Lower bounds from spin-reflection positivity for an acyclic C₁₁H₁₃ non-Kekulé triradical in the Hubbard model

The molecule is C₁₁H₁₃, with the SMILES [CH2]C(=C)C=C(C=C)C=C([CH2])[CH2]. Its 11 carbons, numbered in that order, have one π orbital each, and the 10 bonds are 1–2–3, 4–5–6–7, 8–9–10, 2–4, 5–8 and 9–11. The Hamiltonian is H = −t Σ hᵢⱼ + U Σ nᵢ↑nᵢ↓, where hᵢⱼ = Σσ (c†ᵢσ cⱼσ + h.c.) hops along a bond. Here t = 1 and U = 4, so energies are in units of t.

E(M) is the lowest energy of this finite lattice model with 11 π electrons and Sᶻ = M, that is, with total spin at least M. We certify these energies and the spin gap.

Bounds are rounded outwards (lower ones down, upper ones up), unless marked ≈. Differences and percentages come from the printed numbers, and errors marked < are rounded up.

Atoms 1, 3, 4, 6, 8, 10 and 11 form one sublattice, against four in the other, and we start from half the difference, M = 3/2. Exchange particles and holes for the down spins, with a sign on one sublattice. A state becomes a 330×330 matrix W, indexed by the occupations a of seven up electrons and b of seven down holes. H acts as L(W) = TW + WT + D∘W, where T is the spinless hopping, ∘ multiplies entries, and D(a, b) = 28 − 4a·b. The cross term is minus a Gram matrix.

Replacing a Hermitian W by |W| can't raise that term and changes no other, so some lowest state has W₀ ⪰ 0 (Lieb). If W ≻ 0 and L(W) ⪰ eW, then E(3/2) tr(W₀W) = tr(W₀L(W)) ≥ e tr(W₀W). This matrix form of Barta's bound needs only 330×330 factorizations for 108,900 amplitudes. The Hückel levels are ±2.136, ±1.732, ±1.414, ±0.662 and 0 (three times). W = 1 has L(W) = 2T, so the lowest seven give e ≈ 2×(−5.944) = −11.888. The best determinant found gives −4.62393 and a converged Lanczos vector −5.51132. Errors below are measured from the latter, as shares of the correlation energy between the two, 0.88739.

The matrix exp(−βT) is a projected spin-density-wave state, and multiplying its entries by exp(−gD), a Gutzwiller factor, keeps it positive. With tr W² = 1 and δ = 10⁻⁷ added to the diagonal, the largest e and the Rayleigh quotient bracket E(3/2) (a dash is below −100):

β | g = 0 | g = 0.05 | g = 0.1 | g = 0.2 | g = 0.3
0.3 | [−7.2, −3.9] | [−7.8, −3.5] | [−8.3, −3.1] | [−9.3, −2.3] | [−10.0, −1.6]
0.5 | [−17, −4.55] | [−6.6, −4.51] | [−6.9, −4.2] | [−8.1, −3.4] | [−9.1, −2.5]
0.7 | [−50, −4.4] | [−14.7, −4.78] | [−6.38, −4.79] | [−7.3, −4.1] | [−8.4, −3.2]
1.5 | [–, −3.3] | [−45, −4.3] | [−17, −4.94] | [−7.0, −5.16] | [−7.4, −4.4]
3 | [–, −2.6] | [−59, −3.8] | [−26, −4.64] | [−13.7, −5.22] | [−10.9, −4.73]
10 | [–, −2.4] | [−92, −3.6] | [−55, −4.5] | [−31, −5.16] | [−21, −4.72]

The best lower bound here, at β = 0.7 and g = 0.1, errs by 98%, and the best upper bound, at β = 3 and g = 0.2, by 33%. The latter state's own lower bound is worse than that of W = 1. Lanczos vectors grown from W = 1 needn't be positive, so δ is tuned for their lower bounds.

steps | least eigenvalue of W | δ | E(3/2) ≥ | error | E(3/2) ≤ | error
4 | −0.02 | 0.1 | −7.57 | 232% | −4.523 | 111%
8 | −0.01 | 0.1 | −7.36 | 208% | −5.274 | 27%
12 | −0.02 | 0.3 | −8.99 | 392% | −5.453 | 6.6%
16 | −0.005 | 0.1 | −9.01 | 394% | −5.5064 | 0.55%
24 | −10⁻⁴ | 0.003 | −7.33 | 205% | −5.51127 | 0.0056%
32 | 2×10⁻⁶ | 3×10⁻⁵ | −5.72 | 24% | −5.51132 | <0.002%

After 81 Lanczos steps, W's eigenvalues begin 0.790, 0.308, 0.201, 0.180 and 0.176. With δ = 10⁻⁹ it proves −5.51133 ≤ E(3/2) ≤ −5.51132, in 1 s. Other sectors go the same way.

M | size of W | free electrons | E(M) ≥ | E(M) ≤ | E(M) − E(M − 1)
1/2 | 462 | −11.888 | −5.5114 | −5.5113 | –
3/2 | 330 | −11.888 | −5.5114 | −5.5113 | [−0.0001, 0.0001]
5/2 | 165 | −10.564 | −4.9456 | −4.9455 | [0.5657, 0.5659]
7/2 | 55 | −7.736 | −3.5461 | −3.5460 | [1.3994, 1.3996]
9/2 | 11 | −4.272 | −1.9105 | −1.9104 | [1.6355, 1.6357]
11/2 | 1 | 0.000 | 0.0000 | 0.0000 | [1.9104, 1.9105]

So E(3/2) belongs to a quartet, no state lies more than 0.0001 below it, and the lowest state of higher spin is 0.5657 to 0.5659 above it, against 1.324 for free electrons.